Sums of squares for a spin-½ chain with XX, XZ and ZZ terms

Each site n ∈ ℤ has a spin ½, with Pauli matrices Xₙ, Yₙ, Zₙ, and

H = Σₙ [−XₙXₙ₊₁ + XₙZₙ₊₁ + 1.5 ZₙZₙ₊₁].

Bound the ground-state energy per site, e, by writing H as a constant plus squares.

Bounds are rounded outwards (lower ones down, upper ones up). Gaps come from the printed numbers.

Term by term, e ≥ −3.5. Anticommuting terms do better, with a term shared among its translates where that helps: (0.5X₁Z₂ + 1.5Z₁Z₂ − X₂X₃ + 0.5X₂Z₃)² = 3.75, so e ≥ −√3.75 ≥ −1.937.

A square A†A has a nonnegative mean, and a Pauli string's lies in [−1, 1]. Write ≃ for equality once summed over translates.
A = 4Y₂ + iX₁X₂ + 3iZ₁X₂ + 2iZ₂X₃ − iZ₂Z₃ has A†A = 31 + 8X₁Z₂ + 24Z₁Z₂ − 16X₂X₃ + 8X₂Z₃ ≃ 31 − 16X₁X₂ + 16X₁Z₂ + 24Z₁Z₂.
The summand of H is then ≃ 0.0625 A†A − 1.9375, so e ≥ −1.9375. That does no better than the anticommuting sets.

Matrix-product states of bond dimension χ give e ≤ −1.784 (χ = 2) and −1.790 (χ = 4 to 32). The best product state found has −1.596, which puts the correlation energy at about 0.194. Gaps to −1.790 below are fractions of that.

A semidefinite program finds the best squares built from all strings, of limited length, in a window of sites, with leftover terms of H bounded by their size:

most factors | most sites spanned | window | strings | e ≥ | gap | time
1 | 1 | 4 | 13 | −2.693 | 465% | 0.01 s
1 | 1 | 12 | 37 | −2.693 | 465% | 0.02 s
2 | 2 | 4 | 40 | −1.937 | 76% | 0.01 s
2 | 2 | 10 | 112 | −1.851 | 31% | 0.1 s
2 | 3 | 6 | 100 | −1.852 | 32% | 0.1 s
3 | 3 | 4 | 112 | −1.937 | 76% | 0.05 s
3 | 3 | 6 | 208 | −1.841 | 26% | 0.4 s
2 | 3 | 10 | 184 | −1.831 | 21% | 0.7 s
3 | 3 | 8 | 304 | −1.813 | 12% | 4 s
3 | 4 | 6 | 397 | −1.841 | 26% | 2 s

So −1.813 ≤ e ≤ −1.790. The lower bound comes from the row (3, 3, 8), by a separate certificate that is not printed.

uncertified mean | best row's optimum | trial state
XₙXₙ₊₁ | 0.386 | 0.324
XₙZₙ₊₁ | −0.236 | −0.230
ZₙZₙ₊₁ | −0.793 | −0.825